Stretching zero-point energy of bromo(methyl)silane

Consider the 7 bonds of bromo(methyl)silane (SMILES C[SiH2]Br), leaving out all other motion: 1 is Si–Br (2.254 Å, a = 1.4 Å⁻¹); 2 is C–Si (1.876 Å, a = 1.51 Å⁻¹); 3 and 4 are Si–H (1.489 Å, a = 1.48 Å⁻¹); 5 and 6 are C–H (1.101 Å, a = 1.92 Å⁻¹); 7 is C–H (1.103 Å, a = 1.93 Å⁻¹). With Δrᵢ a bond's extension and aᵢ its Morse parameter, let xᵢ = aᵢΔrᵢ ∈ ℝ, pᵢ = −i∂/∂xᵢ and yᵢ = 1 − exp(−xᵢ). Wilson's kinetic matrix and B3LYP/def2-SVP force constants, rounded and without couplings under 0.4%, give symmetric matrices g and f. In cm⁻¹, H = p·gp + y·fy, with

p·gp = 1.6p₁² + 4.58p₂² + 38(p₃² + p₄²) + 66.8(p₅² + p₆²) + 67.5p₇² − 0.87p₁p₂ − 0.74(p₁p₃ + p₁p₄) − 0.98(p₂p₃ + p₂p₄) − 2.9(p₂p₅ + p₂p₆) − 2.8p₂p₇ − 0.88p₃p₄ − 3.3(p₅p₆ + p₅p₇ + p₆p₇),
y·fy = 28900y₁² + 32400y₂² + 33100(y₃² + y₄²) + 36500(y₅² + y₆²) + 35500y₇² + 1800y₁y₂ + 900(y₁y₃ + y₁y₄) + 760(y₂y₃ + y₂y₄) + 320(y₂y₅ + y₂y₆) + 490y₂y₇ + 620y₃y₄.

Bound its lowest eigenvalue E. All claims are about this model, not about experiment.

Bounds, including any figure marked "at least", are rounded outwards (lower ones down, upper ones up); within lower bounds, ε and d·η/2 are rounded up, and the bonds' energies down. The percentages below come from the printed numbers.

Uncoupled, each bond would be a Morse oscillator with energy √(gᵢᵢfᵢᵢ) − gᵢᵢ/4, in all 214.635 + 384.072 + 2·1112.017 + 2·1544.774 + 1531.108 = 7443.397. Since |2gᵢⱼpᵢpⱼ| ≤ ε(gᵢᵢpᵢ² + gⱼⱼpⱼ²) for ε = |gᵢⱼ|/√(gᵢᵢgⱼⱼ), and likewise for f, paying for the cross terms leaves the shares (0.743, 0.517, 0.902, 0.902, 0.867, 0.867, 0.87) of the gᵢᵢ and (0.94, 0.928, 0.963, 0.963, 0.995, 0.995, 0.992) of the fᵢᵢ. So E ≥ 179.41 + 266.23 + 2·1036.68 + 2·1435.81 + 1423.39 = 6814.01, and with one quantum in bond 1 the next level is at least 7171.04.

Completing a square with any vector field F(x) gives p·gp ≥ div F − F·g⁻¹F. Take F = N(y − η) for a matrix N with diagonal d, so that div F = Σdᵢ(1 − yᵢ), and put η = f⁻¹d/2. What remains is a quadratic form, and

E ≥ tr N − d·η/2 whenever f − Nᵀg⁻¹N ⪰ 0.

For N = diag(172.2, 256.9, 1096.5, 1096.5, 1481.8, 1481.8, 1471.1) that matrix has the pivots 9750, 16800, 1190, 1100, 2930, 2180, 8.35, and E ≥ 7056.8 − 63.82. The choice N = √(gf) makes the matrix vanish. Its trace is half the sum of the harmonic frequencies 421.8, 762.8, 2239.7, 2245.4, 3035.9, 3144.3, 3161.3, which before their rounding is at least 7505.633. It has d = (212.76, 380.79, 1121.31, 1121.31, 1560.98, 1560.98, 1547.50) and η = (0.00300, 0.00503, 0.0167, 0.0167, 0.0214, 0.0214, 0.0218), whose unrounded values give d·η/2 ≤ 70.167.

From above, take the product of exp(−bᵢ(1 − mᵢ)xᵢ + bᵢyᵢ), with b = (134.4, 84.11, 29.51, 29.51, 23.38, 23.38, 22.93) and means ⟨y⟩ = m = (0.00304, 0.00509, 0.0167, 0.0167, 0.0214, 0.0214, 0.0218). Its energy is 3686.86 (kinetic) + 3686.71 (variances) + 70.42 (m·fm). Ritz's method multiplies it by polynomials in y. Each distance below is to the best opposite bound, 7435.466 or 7435.492, relative to the anharmonic correction 70.167.

method | bound | distance | time
N diagonal | ≥ 6992.98 | 631% | 40 ms
N on bonds that meet (31 entries) | ≥ 7434.52 | 1.4% | 40 ms
N full (49 entries) | ≥ 7435.466 | 0.037% | 20 ms
degree 0 (1 function) | ≤ 7444.0 | 12% | 50 ms
degree 2 (36 functions) | ≤ 7435.66 | 0.28% | 50 ms
degree 4 (330 functions) | ≤ 7435.494 | 0.040% | 70 ms
degree 6 (1716 functions) | ≤ 7435.492 | 0.037% | 100 ms

Temple's inequality cannot start, since 7171.04 is 264 below the trial energy. So 7435.466 ≤ E ≤ 7435.492 for bromo(methyl)silane, and the uncoupled value is too high by at least 7.9.

Forcing some entries of N to zero, and maximizing its trace again, shows what the 5 kinds of pair with the largest |NᵢⱼNⱼᵢ| are worth; the loss is the fall in the lower bound. Couplings are relative to the geometric mean of the diagonal, and the correlation of the y's is the Ritz state's.

pairs | bonds | in g | in f | correlation | loss
(2,5) (2,6) | C–Si, C–H | −0.083 | 0.005 | −0.036 | 85
(2,7) | C–Si, C–H | −0.080 | 0.007 | −0.036 | 54
(5,6) | C–H, C–H | −0.025 | 0 | −0.012 | 38
(5,7) (6,7) | C–H, C–H | −0.025 | 0 | −0.012 | 54
(1,2) | Si–Br, C–Si | −0.161 | 0.029 | −0.093 | 39

For other masses, recalculate the full N, and the Ritz value at degree 6 with b and m adapted to the new g. A deuteron on bond 3 makes g₃₃ = 19.69 and 7125.282 ≤ E ≤ 7125.308. A deuteron on bond 5 makes g₅₅ = 35.99 and 7026.644 ≤ E ≤ 7026.672. A deuteron on bond 7 makes g₇₇ = 36.37 and 7030.405 ≤ E ≤ 7030.433. In this model deuterium therefore prefers bond 5 (C–H), by at least 3.7 cm⁻¹.

Gaps and ratios use the printed bounds unless stated. Intermediate decimals and uncertified values are each rounded from full precision. The final lower bound is that of the full N, kept to eight decimals.